A ring of 19 squares around 1/4 of a flux quantum

· A B C · · ·
· D E F · · ·
· G ○ H · · ·
I J K L M N O
· P Q · R S ·

A flux f = 1/4 threads the hole ○, and the lettered unit squares are field-free, with Neumann walls. Bound the lowest eigenvalue λ₁ of the continuum magnetic Laplacian.

Bounds, including those on the difference between two levels, are rounded outwards (lower ones down, upper ones up). Gaps and that difference come from the printed bounds.

For an upper bound, let ψ have constant modulus, and let its phase change only across the strips from the hole to the outside: G and H of length 1; BE and KQ of length 2. They add like resistors, to Σ1/length = 3, so λ₁ ≤ (π/2)²/(19×3) ≤ 0.0433.

From below, split ψ into its means on the squares and a remainder, which costs at least π². That gives 1/λ₁ ≤ 1/a + 1/π², where a is the lowest level of the squares' graph Laplacian, with the phase π/2 on JK and PQ. Less 0.0173, that matrix has these Gaussian pivots:

square | neighbours | diagonal | pivot
A | B D | 1.9827 | 1.983
B | A C E | 2.9827 | 2.478
C | B F | 1.9827 | 1.579
D | A E G | 2.9827 | 2.349
E | B D F | 2.9827 | 1.805
F | C E H | 2.9827 | 1.371
G | D J | 1.9827 | 1.253
H | F L | 1.9827 | 1.168
I | J | 0.9827 | 0.983
J | G I K P | 3.9827 | 2.109
K | J L Q | 2.9827 | 2.509
L | H K M | 2.9827 | 1.700
M | L N R | 2.9827 | 2.395
N | M O S | 2.9827 | 2.565
O | N | 0.9827 | 0.593
P | J Q | 1.9827 | 1.379
Q | K P | 1.9827 | 0.324
R | M S | 1.9827 | 1.343
S | N R | 1.9827 | 0.00068

All 19 are positive, so a > 0.0173 and λ₁ ≥ 0.0172. On Crouzeix–Raviart triangles of diameter h:

h | edges | Liu's bound | linear Ritz | gap/Ritz | time
1 | 129 | 0.0192 | 0.0257 | 25% | 10 ms
1/2 | 486 | 0.0208 | 0.0235 | 11% | 20 ms
1/4 | 1884 | 0.0215 | 0.0227 | 5.3% | 40 ms
1/8 | 7416 | 0.02187 | 0.02229 | 1.9% | 0.2 s

Given Liu's bound on a higher level, Lehmann–Goerisch with quartic elements encloses two.

f | graph bound | given | λ₁ | λ₂ | strips' bound
1/10 | 0.00289 | λ₃ ≥ 0.296 | 0.003720 to 0.003721 | 0.1433 to 0.1434 | π²/1425 ≤ 0.00693
1/5 | 0.0112 | λ₃ ≥ 0.282 | 0.01446 to 0.01447 | 0.1384 to 0.1385 | 4π²/1425 ≤ 0.0278
1/4 | 0.0172 | λ₃ ≥ 0.273 | 0.02207 to 0.02208 | 0.1343 to 0.1345 | π²/228 ≤ 0.0433
3/10 | 0.0241 | λ₃ ≥ 0.265 | 0.03078 to 0.03079 | 0.1292 to 0.1293 | 3π²/475 ≤ 0.0624
2/5 | 0.0388 | λ₃ ≥ 0.251 | 0.04915 to 0.04916 | 0.1163 to 0.1165 | 16π²/1425 ≤ 0.111
9/20 | 0.0447 | λ₃ ≥ 0.248 | 0.05641 to 0.05642 | 0.1106 to 0.1107 | 27π²/1900 ≤ 0.141
1/2 | 0.0472 | λ₃ ≥ 0.247 | 0.05936 to 0.05937 | 0.1081 to 0.1082 | π²/57 ≤ 0.174

At f = 1/2 they avoid crossing by 0.0487 to 0.0489, and the lower quartic state has these probabilities, in percent and uncertified:

   ·  0.3  0.6  1.1    ·    ·    ·
   ·  0.1  0.6  1.7    ·    ·    ·
   ·  0.6    ○  3.8    ·    ·    ·
 2.4  2.5  3.9  6.4 11.0 14.3 16.0
   ·  3.4  4.0    · 12.9 14.4    ·